The order of the low levels of LiH₂³⁺ (isosceles triangle with apex angle 90°, R = 0.8 bohr)

Two electrons move in the continuum around fixed nuclei: Li and H(2) are each a distance R from H(1), at an angle of 90°, where R = 0.8. In atomic units Ĥ = h₁ + h₂ + 1/r₁₂, with h = −∇²/2 − 3/r_Li − 1/r_H(1) − 1/r_H(2). Energies omit the nuclear repulsion, 1/0.8 + 3/0.8 + 3/1.1314 ≈ 7.652. The point group is Cs, with Li at (0.36, 0, 0), H(1) at (−0.36, −0.36, 0) and H(2) at (−0.72, 0.36, 0). Levels are numbered 1¹A′, 2¹A′, … in each sector. How much of their order can be proved?

Bounds are rounded outwards (lower ones down, upper ones up). Gaps come from the printed numbers.

The states of h below −0.61 are counted by the eigenvalues above 1 of its Birman–Schwinger kernel. Expanding that in 1950 Sturmians, with a bound on the rest, shows that eigenvalue number 31 is at most 0.933, so there are only 30: 20×a′ + 10×a″. Gaussian orbitals |i⟩ approximate those, and 8×a′ + 4×a″ more allow for correlation. Bounds on their residuals prove h ≥ Σ eᵢ|i⟩⟨i| − 0.61(1 − P), where P projects on all 42. These are the main ones used below, with their radius about the centre of charge, their mean inverse distance from each kind of centre (which shows where they sit) and their e:

orbital | √⟨r²⟩ | ⟨1/r_Li⟩ | ⟨1/r_H(1)⟩ | ⟨1/r_H(2)⟩ | e
1a′ | 0.625 | 2.95 | 1.39 | 0.97 | −6.714
2a′ | 1.06 | 1.23 | 1.43 | 1.48 | −3.503
3a′ | 1.28 | 0.97 | 1.05 | 0.92 | −2.728
1a″ | 1.35 | 0.95 | 0.87 | 0.76 | −2.558
4a′ | 1.8 | 0.88 | 0.66 | 0.55 | −2.197
5a′ | 2.2 | 0.63 | 0.64 | 0.69 | −1.512

Without repulsion a configuration has its bare energy, the sum of its e. A state with an electron outside P is only known to lie above −6.714 − 0.61 = −7.324, a ceiling on every bound from these orbitals. Bazley's projection restores part of the repulsion: by Cauchy–Schwarz, 1/r₁₂ is at least the operator that is (Q r₁₂ Q)⁻¹ on a set Q of configurations and 0 elsewhere, so that replacement lowers every level. Here Q holds all 1764 products, and the true Ĥ in the same space gives upper bounds (20 s). Each gap is relative to the level's distance below the one-electron ion at −6.712.

level | leading configuration (uncertified) | its bare energy | lower | upper | gap
1¹A′ | (1a′)² 97% | −6.714 − 6.714 = −13.428 | −11.815 | −11.696 | 2.4%
1³A′ | 1a′ 2a′ 98% | −6.714 − 3.503 = −10.217 | −9.369 | −9.350 | 0.72%
2¹A′ | 1a′ 2a′ 93% | −6.714 − 3.503 = −10.217 | −9.127 | −9.053 | 3.2%
2³A′ | 1a′ 3a′ 97% | −6.714 − 2.728 = −9.442 | −8.642 | −8.626 | 0.84%
3¹A′ | 1a′ 3a′ 93% | −6.714 − 2.728 = −9.442 | −8.532 | −8.497 | 2.0%
1³A″ | 1a′ 1a″ 97% | −6.714 − 2.558 = −9.272 | −8.494 | −8.480 | 0.79%
1¹A″ | 1a′ 1a″ 93% | −6.714 − 2.558 = −9.272 | −8.402 | −8.373 | 1.7%
3³A′ | 1a′ 4a′ 96% | −6.714 − 2.197 = −8.911 | −8.269 | −8.256 | 0.84%
4¹A′ | 1a′ 4a′ 91% | −6.714 − 2.197 = −8.911 | −8.192 | −8.157 | 2.4%
4³A′ | 1a′ 5a′ 57% | −6.714 − 1.512 = −8.226 | −7.753 | −7.736 | 1.7%
5¹A′ | 1a′ 5a′ 47% | −6.714 − 1.512 = −8.226 | −7.711 | −7.673 | 4.0%

The same calculation puts every other level at −7.667 or above, so exactly 6·1 + 5·3 = 21 states lie lower, counting each level's spin and spatial degeneracy. The proved order is 1¹A′ < 1³A′ < 2¹A′ < 2³A′ < 3¹A′ < 1³A″ < 1¹A″ < 3³A′ < 4¹A′ < 4³A′ < 5¹A′.

Separate Temple–Lehmann bounds with correlated Gaussians narrow 1¹A′ to [−11.7049517, −11.7049248], 1³A′ to [−9.353595, −9.353218], 2¹A′ to [−9.0686, −9.0635], 3¹A′ to [−8.514, −8.501], 1³A″ to [−8.482911, −8.482473] and 4¹A′ to [−8.176, −8.164].

Where one configuration makes up at least half of both a triplet and a singlet of the same symmetry, the best of these enclosures test Hund's rule. The means are those of the pure configuration in each spin:

configuration | levels | ⟨r₁₂⟩ | ⟨1/r₁₂⟩ | singlet − triplet | lower level
1a′ 2a′ | 1³A′, 2¹A′ | 1.30, 1.11 | 0.891, 1.25 | [0.284618, 0.290095] | triplet
1a′ 3a′ | 2³A′, 3¹A′ | 1.38, 1.25 | 0.852, 1.04 | [0.112, 0.141] | triplet
1a′ 1a″ | 1³A″, 1¹A″ | 1.42, 1.30 | 0.834, 1.01 | [0.080473, 0.109911] | triplet
1a′ 4a′ | 3³A′, 4¹A′ | 1.71, 1.67 | 0.688, 0.838 | [0.080, 0.105] | triplet